Bounds from closed walks for the Hubbard model on a branched chain with four sites per cell at n = 1

Spin-½ electrons move on an infinite one-dimensional lattice with sites A, B, C and D in each cell. Each cell's bonds, with the far end's cell offset in brackets, are of two types:
  α: A–B, B–C, with t = 1
  β: B–D, B–D(1), with t = 1.5
Coordination numbers are 1 for A and C, 4 for B, and 2 for D.

  H = −Σ_bonds t T_ij + Σ_sites U d_i,

with T_ij = Σ_σ (c†_iσ c_jσ + h.c.), n_i = n_i↑ + n_i↓ and d_i = n_i↑ n_i↓. Here U = 2. There is n = 1 electron per site, and e is the ground-state energy per site. What do closed walks prove about e and ⟨d⟩?

Bounds are rounded outwards (lower ones down, upper ones up). Gaps come from the printed bounds, as does the percentage after “at least”, which is rounded down.

The Langer–Mattis bound. The lattice is bipartite, with A, C and D on one side and B on the other, so averaging over particle–hole conjugation makes every ⟨n_iσ⟩ = ½. Then b_iσ = (2n_i,−σ − 1)c_iσ has {b, b†} = 1 and ⟨{c, b†}⟩ = 0, so c and b obey Pauli's principle as two orbitals would. Since d = (c†b + b†c)/4 + n_σ/2, H is quadratic in them apart from U/4 per site, and a level ε of the hopping matrix gives the block [[ε, 0.25], [0.25, 0]] for each spin. Filling the negative levels gives
  e ≥ 0.5 − avg √(ε² + 0.25),
where avg is the mean over that matrix's spectrum. The Fermi sea in a staggered magnetic field ±Δ has ⟨d_i⟩ = ¼ − m_i², m_i being its staggered shift of ⟨n_i↑⟩. With |U|m² ≥ 2Δm − Δ²/|U|,
  e ≤ 0.5 + Δ²/2 − avg √(ε² + Δ²).

At wave number k the levels solve ε⁴ − (6.5 + 4.5 cos k)ε² = 0. Let w count the walks of j steps to each site, weighted by the product of their t. Then Σw², averaged over the start, is M_2j = avg ε^2j.
  From A (and likewise C), by j:
    1: 1 on B. Σw² = 1.
    2: 1.5 on D, D(1); 1 on A, C. Σw² = 6.5.
    3: 6.5 on B; 2.25 on B(−1), B(1). Σw² = 52.375.
    4: 13.125 on D, D(1); 6.5 on A, C; 3.375 on D(−1), D(2); 2.25 on A(−1), C(−1), A(1), C(1). Σw² = 472.0625.
    5: 52.375 on B; 29.25 on B(−1), B(1); 5.0625 on B(−2), B(2). Σw² ≈ 4505.5.
  From B, by j:
    1: 1.5 on D, D(1); 1 on A, C. Σw² = 6.5.
    2: 6.5 on B; 2.25 on B(−1), B(1). Σw² = 52.375.
    3: 13.125 on D, D(1); 6.5 on A, C; 3.375 on D(−1), D(2); 2.25 on A(−1), C(−1), A(1), C(1). Σw² = 472.0625.
    4: 52.375 on B; 29.25 on B(−1), B(1); 5.0625 on B(−2), B(2). Σw² ≈ 4505.5.
  From D, by j:
    1: 1.5 on B(−1), B. Σw² = 4.5.
    2: 4.5 on D; 2.25 on D(−1), D(1); 1.5 on A(−1), C(−1), A, C. Σw² = 39.375.
    3: 13.125 on B(−1), B; 3.375 on B(−2), B(1). Σw² = 367.3125.
    4: 39.375 on D; 24.75 on D(−1), D(1); 13.125 on A(−1), C(−1), A, C; 5.0625 on D(−2), D(2); 3.375 on A(−2), C(−2), A(1), C(1). Σw² ≈ 3561.4.
Carried on to j = 6, this gives M_2 = (2 × 1 + 6.5 + 4.5)/4 = 3.25, M_4 = (2 × 6.5 + 52.375 + 39.375)/4 = 26.1875, M_6 = (2 × 52.375 + 472.0625 + 367.3125)/4 = 236.03125, M_8 ≈ 2252.8, M_10 ≈ 22203 and M_12 ≈ 223290. Numbers marked ≈ are rounded from exact fractions, which the later steps use.

In x = ε², the square root has negative even derivatives and positive odd ones. So Gauss's quadrature overestimates its mean, and Radau's, with an extra node at x = 0, underestimates it.
  One Gauss node, at M_2: e ≥ 0.5 − √(3.25 + 0.25) ≥ −1.3709.
  One Radau node, at M_4/M_2 = 419/52 with weight M_2²/M_4 = 169/419, and Δ = 0.7: 0.5 + 0.245 − (250/419) × 0.7 − (169/419)√(419/52 + 0.49) gives e ≤ −0.8518.
More nodes are zeros of the orthogonal polynomials P_(j+1) = εP_j − a_j P_(j−1), with a_j = 3.25, 125/26, 20817/13000, ≈4.3653, ≈1.2849, ≈5.1154. An equation with ≈ has rounded coefficients, and the nodes solve the exact one. Each sum is of weight × square root, and its bound is certified from unrounded values.
  Gauss, to M_6: 4000x² − 38636x + 20817 = 0 at 0.57276 and 9.08624; 0.68553 × 0.90706 + 0.31447 × 3.05553 ≈ 1.58269, so e ≥ −1.0827.
  Radau, to M_8, Δ = 0.64: 4112x² − 57668x + 166037 = 0 at 4.04707 and 9.97725; 0.51976 × 0.64000 + 0.25994 × 2.11108 + 0.22030 × 3.22286 ≈ 1.59140, so e ≤ −0.8866.
  Gauss, to M_10: x³ − 15.309x² + 52.789x − 6.6868 ≈ 0 at 0.13165, 4.98140 and 10.19613; 0.56651 × 0.61778 + 0.23865 × 2.28723 + 0.19484 × 3.23205 ≈ 1.52556, so e ≥ −1.0256.
  Radau, to M_12, Δ = 0.63: x³ − 20.425x² + 124.53x − 213.24 ≈ 0 at 2.88369, 7.04584 and 10.49501; 0.50346 × 0.63000 + 0.18615 × 1.81124 + 0.15783 × 2.72814 + 0.15256 × 3.30029 ≈ 1.58842, so e ≤ −0.8899.
Walks of 16 steps give −1.0112 ≤ e ≤ −0.8903, and of 24 or 32 steps give −1.0083 ≤ e ≤ −0.8903, in <0.1 s. By Radau's rule the lower formula is at most −1.0082.

Anderson's bound instead spreads one cell of H − μN over equivalent terms of an operator h on the sites A0 B0 C0 D0 B1 D1, numbered from 1, and takes its lowest level over all particle numbers. Sites are named by position, so B1 is site B of cell 1. The best weights, at μ = 1, round to
  h = −2(T_12 + T_23)/2 − 1.31 T_24 − 1.51 T_26 − 0.18 T_56 + 4(d_1 + d_3)/2 + 2.25 d_2 − 0.25 d_5 + 0.54 d_4 + 1.46 d_6 − 2(n_1 + n_3)/2 − 1.12 n_2 + 0.12 n_5 − 0.27 n_4 − 0.73 n_6.
With 0, 1, 2, … electrons the lowest levels are about 0.00, −3.38, −6.17, −7.03, −7.72, −8.015, −8.015, −8.024, −7.73, −7.04, −6.18, −3.38, 0.00. The proved minimum gives e ≥ [−8.0241 + 1 × 4]/4 ≥ −1.0061. A separate certificate, not shown, has less rounded coefficients, and its own minimum over all particle numbers gives −1.0041.
Below, U varies, and the best bounds' gap is relative to |upper bound|.
U | Langer–Mattis | cluster | upper bound | gap
0.5 | −1.1703 | −1.2021 | −1.1390 | 2.7%
1 | −1.1130 | −1.1327 | −1.0512 | 5.9%
2 | −1.0083 | −1.0041 | −0.8903 | 13%
4 | −0.8354 | −0.7869 | −0.6403 | 23%
8 | −0.6008 | −0.4998 | −0.3783 | 32%
The cluster is better at U = 2, 4 and 8. At large U the two formulas tend to −6.5/|U| and −3.25/|U|.

At U = 2, a matrix-product state of bond dimension 100 improves the upper bound to −0.9422, so at least 43% of the gap between the two 32-step bounds lies on the upper side. Thus −1.0041 ≤ e ≤ −0.9422. The lower bound comes from the separate certificate for the cluster. Since e is concave in U with slope ⟨d⟩, the chord to U = 4 gives ⟨d⟩ ≥ (−0.7869 + 0.9422)/2 ≥ 0.077, and that to U = 0 gives ⟨d⟩ ≤ (−0.9422 + 1.2332)/2 ≤ 0.146. The bound −1.2332 at U = 0 is from the same Gauss rule. Uncertified, the lower formula's slope is 0.098, and the best trial state has 0.127.